Temple and Schur bounds for Cu₃Fe as a triangle with a dangling site

Site 1 is Fe³⁺ (s = 5/2); sites 2, 3, 4 are Cu²⁺ (s = 1/2). H = Σ J Sᵢ·Sⱼ over 4 bonds (model values, cm⁻¹):
J = 60 on 1–2
J = 40 on 1–3, 3–4
J = −20 on 2–3
Bound E(S), the lowest energy of total spin S, and find the ground state's spin.

Bounds are rounded outwards (lower ones down, upper ones up), and the terms of Schur's sum are rounded up. Errors and differences come from the printed numbers.

With S(…) summing spins, H is H₀ = 60 S₁·S₂ + 40 S(1,2,4)·S₃ plus V = −60 S₂·S₃. If S(1,2) and S(1,2,4) have spins a and b, H₀ has Kambe's levels ε = 30 a(a+1) − 20 b(b+1) + 20 S(S+1) − 300. Also −60 S₂·S₃ ≥ −60×(1/2)×(1/2) = −15.

By Weyl, a sector's nth level is at least its nth ε − 15; ρ is this bound for n = 2. Its first Kambe state has ⟨H⟩ = η ≥ E, where each bond of V adds J × projection factors × the dot product of the groups it joins. V's squared elements w to other states follow from 6j symbols, and only nonzero ones are listed. Temple gives E ≥ η − Σw/(ρ − η) if η < ρ. The Schur complement gives E ≥ L if L < ρ and Σ w/(ε − 15 − L) ≤ η − L.

S = 2, 3 multiplets: (a, b) = (2, 5/2) at ε = −175, (2, 3/2) at −75, (3, 5/2) at 5.
  η = −175 − 60×(−2/15)×(−7/4) = −189, and ρ = −90.
  To (2, 3/2) at −75: w = 60²×1/150 = 24
  To (3, 5/2) at 5: w = 60²×7/720 = 35
  Temple: E ≥ −189 − 59/99 ≥ −189.596.
  Schur: L = −189.437 works, as 24/99.437 + 35/179.437 ≤ 0.2414 + 0.1951 = 0.4365 ≤ 0.437.

S = 1, 1 multiplet: (a, b) = (2, 3/2) at ε = −155.
  η = −155 − 60×(−1/5)×(−5/4) = −170, which is E.

Diagonalization certifies −189.3041 ≤ E(2) ≤ −189.3040. Errors from that upper end, relative to η − E ≈ −189 + 189.304 = 0.304, with Schur and Ritz keeping the lowest Kambe states exactly:
  Weyl: ≥ −190 (229%)
  Temple: ≥ −189.596 (96.1%)
  1 state: ≥ −189.437 (44%), ≤ −189 (100%)
  2 states: ≥ −189.327 (7.6%), ≤ −189.194 (36%)
Second-order perturbation theory, −189 − 24/100 − 35/180 ≈ −189.434, is too low by 43% of η − E.

For other spins Weyl gives E(3) ≥ −70 from (2, 5/2), E(4) ≥ 130 from (3, 7/2). So S = 2 is lowest, by between −170 + 189.304 = 19.304 and −170 + 189.3041 = 19.3041 cm⁻¹.